The 2pσ level of LiHe⁴⁺ at R = 2.5 bohr

An electron in ℝ³ has H = −½Δ − 3/r_A − 2/r_B in atomic units, with A and B fixed 2.5 apart. In ξ = (r_A+r_B)/2.5 and η = (r_B−r_A)/2.5, 2pσ has axial angular momentum m = 0, no node in ξ and one node in η. We enclose the 2pσ eigenvalue E.

Bounds are rounded outwards (lower ones down, upper ones up). Gaps and percentages come from the printed numbers, unless stated otherwise.

At R = 0 the level is the 2p state of charge 5, at −25/8. 1sσ and 2pσ never cross, so at large R they end at −9/2 (n = 1 on A) and −2 (n = 1 on B), 2pσ with parabolic numbers n₁ = 0, n₂ = 0. The multipole series −2 − 3/R estimates −3.200, without proof.

With E = −(8/25)p², 2r_Ar_B(H−E) splits into
X = −∂(ξ²−1)∂ + p²(ξ²−1) − 12.5ξ on ξ > 1 and Y = −∂(1−η²)∂ + p²(1−η²) − 2.5η on |η| < 1.
Let α be X's lowest eigenvalue, and β Y's second. Both grow with p, and they cancel at the p of 2pσ. So any p and λ with α ≥ λ ≥ −β prove E ≥ −(8/25)p², and the reverse inequalities prove the reverse.

For a lower bound take p = 3.21 and λ = −7.12, and put ν = 12.5/2p = 625/321 and x = 6.42(ξ−1). Expand in Laguerre functions, f = e^(−x/2) Σ cₖLₖ(x). X is the diagonal 12.84(k+1/2) − ν(ν−1) − 12.5, plus D†D with D = x d/dx + x/2 − 304/321. D†D is a sum of squares that link neighbouring k. Dropping the squares that reach k ≥ 2 can only lower X + 7.12. It leaves a diagonal tail ≥ 24.8 and this form, exact in the proof and rounded here:
−0.8039c₀² + 12.04c₁² + (0.9470c₀ + c₁)².
Gaussian elimination, here and below on the exact form, gives the pivots 0.0930 (c₀), 3.39 (c₁). Each negative one counts an eigenvalue under λ, and with no negative pivot, α ≥ −7.12.

On series Σ (2l+1)uₗPₗ(η) of Legendre polynomials, Y − 7.12 has the form Σ [(2l+1)(l²+l−9.62)uₗ² + 2.5(l+1)(uₗ−uₗ₊₁)² + 10.3041(l+1)(l+2)(uₗ−uₗ₊₂)²/(2l+3)]. Dropping the squares that reach l ≥ 5 leaves a tail ≥ 20.38 and this symmetric 5×5 band matrix:
l | diagonal | to l+1 | to l+2 | pivot
0 | −0.2506 | −2.5 | −6.869 | −0.251
1 | −2.995 | −5 | −12.36 | 21.9
2 | 18.93 | −7.5 | −17.66 | 23.3
3 | 46.52 | −10 | – | 5.23
4 | 121.1 | – | – | 82.7
With one negative pivot, β ≥ 7.12 and E ≥ −(8/25)(3.21)² ≥ −3.298.

For an upper bound keep every square, but set the coefficients with k ≥ 2 or l ≥ 5 to zero, which can only raise α and β. At p = 3.17, λ = −7.2 and ν = 625/317, X + 7.2 gives
−0.8756c₀² + 11.80c₁² + (0.9716c₀ + c₁)² + (−0.02839c₁)²,
which is about −0.30 at (c₀, c₁) = (11, −1), so α < −7.2. Y − 7.2 gives Σ [(2l+1)(l²+l−9.7)uₗ² + 2.5(l+1)(uₗ−uₗ₊₁)² + 10.0489(l+1)(l+2)(uₗ−uₗ₊₂)²/(2l+3)]:
l | diagonal | to l+1 | to l+2 | pivot
0 | −0.5007 | −2.5 | −6.699 | −0.501
1 | −3.541 | −5 | −12.06 | 8.94
2 | 17.93 | −7.5 | −17.23 | 17.0
3 | 67.99 | −10 | – | −4.20
4 | 159.8 | – | – | 249
With 2 negative pivots, β < 7.2 and E < −3.215.

Keeping N Laguerre and L Legendre terms, and tuning p, gives these bounds on E. The spreads are the distances between the two bounds on α, and on β, at the true p.
N | L | α spread | β spread | lower | upper | gap/(−E) | time
0 | 0 | – | – | −13.5 | none | – | 7 ms
2 | 3 | 6×10⁻⁶ | 3 | −5.48 | −3.11 | 73% | 10 ms
2 | 5 | 6×10⁻⁶ | 0.1 | −3.275 | −3.227 | 1.5% | 8 ms
2 | 7 | 6×10⁻⁶ | 0.0006 | −3.22979 | −3.22952 | 0.0084% | 9 ms
2 | 9 | 6×10⁻⁶ | 1×10⁻⁶ | −3.2295348 | −3.2295318 | 9.3×10⁻⁵% | 8 ms
3 | 11 | 3×10⁻⁸ | 9×10⁻¹⁰ | −3.229532243 | −3.229532229 | 4.3×10⁻⁷% | 10 ms
The first row, with no squares, solves 2p + 6.25/p − 39.0625/p² = 13. With long cuts but one whole group of squares omitted, the bound is −8.53 without p²(1−η²) (164% too low), −5.49 without 2.5(1−η) (70% too low) and −3.54 without D†D (9.6% too low). The estimate −3.200 was 0.91% too high.

Uncertified, the eigenfunctions of X and Y for 2pσ have ⟨ξ⟩ = 1.183, ⟨ξ²⟩ = 1.431, ⟨η⟩ = −0.746 and ⟨η²⟩ = 0.639. So ⟨1/r_A⟩ = (4/5)(1.183 − 0.746)/(1.431 − 0.639) = 0.441, ⟨1/r_B⟩ = (4/5)(1.183 + 0.746)/(1.431 − 0.639) = 1.95. Their unrounded values give ⟨−½Δ⟩ = 1.99 and, by the virial theorem, dE/dR = 0.50.

Changing the number of η nodes from 1, cuts that reach a gap of 0.01% before rounding give:
level | ξ, η nodes | p | N | L | E
1sσ | 0, 0 | 4.1 | 2 | 8 | [−5.3038, −5.3032]
2pσ | 0, 1 | 3.2 | 2 | 7 | [−3.2298, −3.2295]
3dσ | 0, 2 | 2.5 | 3 | 7 | [−1.9684, −1.9682]
4fσ | 0, 3 | 1.7 | 4 | 8 | [−0.92153, −0.92151]
5gσ | 0, 4 | 1.3 | 5 | 8 | [−0.52444, −0.52442]